23 particles with the Gaussian core exp(−2r²) in a periodic 3D cell

23 identical classical particles lie in a periodic cell of volume 23, which is the primitive cell of a bcc lattice. They and their images interact by v(r) = exp(−2r²). Enclose e₀, the least value of the energy per particle e.

Bounds, including those on the frustration, are rounded outwards (lower ones down, upper ones up). Gaps come from the printed bounds.

The edges are 3.103, 3.103, 3.103, and the wave exp(2πik·x) with indices (n₁ n₂ n₃) has k² = q/6.419, where q = n₁² + n₂² + n₃² + n₁n₂ + n₁n₃ + n₂n₃. Take Ewald's split v = s + w with w = v and s = 0, as this Gaussian is wide, and let a hat denote the Fourier transform. Then e = b + ½ Σ s(r) + ½ Σ m ŵ(k). The first sum is over a particle's partners and images, averaged over particles, and the second over k ≠ 0, with m = |Σ exp(2πik·x)|²/529. The constant is b = [ŵ(0) − w(0)]/2 = 0.484351. Both sums are nonnegative, so e₀ ≥ 0.4843.

A Bravais lattice fits if its reciprocal basis has integer indices with determinant ±23. The best found are:
basis | q | first three r (partners) | ½ Σ m ŵ | e, at most
(1 0 2) (1 2 −3) (2 −3 0) | 7, 7, 7 | 1.019 (2), 1.045 (2), 1.088 (2) | 0.030557 | 0.51491
(3 −1 −1) (1 0 2) (0 3 −2) | 6, 7, 7 | 0.96 (2), 1.01 (2), 1.088 (2) | 0.0399 | 0.5243
(2 1 −2) (1 0 2) (2 −3 −1) | 5, 7, 9 | 0.918 (2), 1.042 (2), 1.09 (2) | 0.0548 | 0.5392
(2 −2 −1) (1 0 2) (1 3 −2) | 5, 7, 9 | 0.892 (2), 0.998 (2), 1.214 (2) | 0.0561 | 0.5405
The best of 304 numerical descents is lower by 0.00012. A particle's nearest partners average 10.7 at 0.99–1.29, 0.52 at 1.30–1.31, 0.78 at 1.34–1.36 and 0.17 at 1.38, and its verified energy gives e₀ ≤ 0.51479.

Following Delsarte and Yudin, move a function g(x) = Σ g_k cos(2πk·x)/23 from the first sum to the second. Both stay nonnegative if g lies below s summed over images and g_k ≥ −ŵ(k), and the bound rises by [g₀ − g(0)]/2. Linear programs find g, and Taylor bounds on boxes prove the inequality. Gaps are relative to the 0.0304 between b and the upper bound. Unused waves have g_k = 0, so their ½ Σ m ŵ is dropped, which is listed for the best trial on the same scale. The relaxed (dual) optimum can give an unused wave an impossible m ≤ −0.002, and the first with k² < 5.5 is named.
q up to | waves | lower bound | gap | dropped | violated | seconds
2 | 18 | no gain | – | 100% | – | 0.04
4 | 54 | no gain | – | 100% | – | 0.04
7 | 134 | 0.4918 | 76% | 14% | m(3 1 −1) = −0.092 | 0.2
15 | 368 | 0.50827 | 21% | under 0.1% | m(4 0 0) = −0.14 | 0.4
23 | 674 | 0.50902 | 19% | under 0.1% | m(5 3 −4) = −0.017 | 0.9
31 | 1054 | no gain | – | under 0.1% | m(5 3 −4) = −0.018 | 0.9
So 0.50902 ≤ e₀ ≤ 0.51479.

Some waves of the best certificate, with m averaged over those related by symmetry (uncertified; 0 means zero within the solvers' tolerance):
indices | number | q | k | ŵ | ŵ + g_k | m, relaxed | m, trial
(1 0 0) | 12 | 1 | 0.395 | 0.913 | 0.809 | 0 | 1×10⁻⁵
(1 1 −1) | 6 | 2 | 0.558 | 0.423 | 0.349 | 0 | 6×10⁻¹⁰
(2 0 −1) | 24 | 3 | 0.684 | 0.196 | 0.145 | 0 | 3×10⁻⁶
(2 0 0) | 12 | 4 | 0.789 | 0.0909 | 0.0550 | 0 | 3×10⁻⁵
(2 1 −1) | 24 | 5 | 0.883 | 0.0422 | 0.0193 | 0 | 0.00034
(3 −1 −1) | 8 | 6 | 0.967 | 0.0195 | 0.00353 | 0 | 0.0014
(3 0 −1) | 48 | 7 | 1.044 | 0.00906 | 0 | 0.066 | 0.12
(2 2 −2) | 6 | 8 | 1.116 | 0.00420 | 0 | 0.075 | 0.036
(3 0 0) | 12 | 9 | 1.184 | 0.00195 | 0 | 0.52 | 0.032
(3 1 −2) | 24 | 9 | 1.184 | 0.00195 | 0 | 0.15 | 0.093
(3 1 −1) | 24 | 10 | 1.248 | 0.000903 | 6.6×10⁻⁵ | 0 | 0.058
(4 −1 −1) | 24 | 11 | 1.309 | 0.000418 | 0.00030 | 0 | 0.082
(3 2 −2) | 24 | 13 | 1.423 | 8.99×10⁻⁵ | 0.0016 | 0 | 0.065
Over all waves, and from unrounded values, the trial's ½ Σ (ŵ + g_k) m is 57% of the gap, with 22% from (3 2 −2), and its pairs' s − g is the rest.

The infinite bcc crystal has e = 0.50793. This cell provably frustrates it, by between 0.0010 and 0.0069 per particle.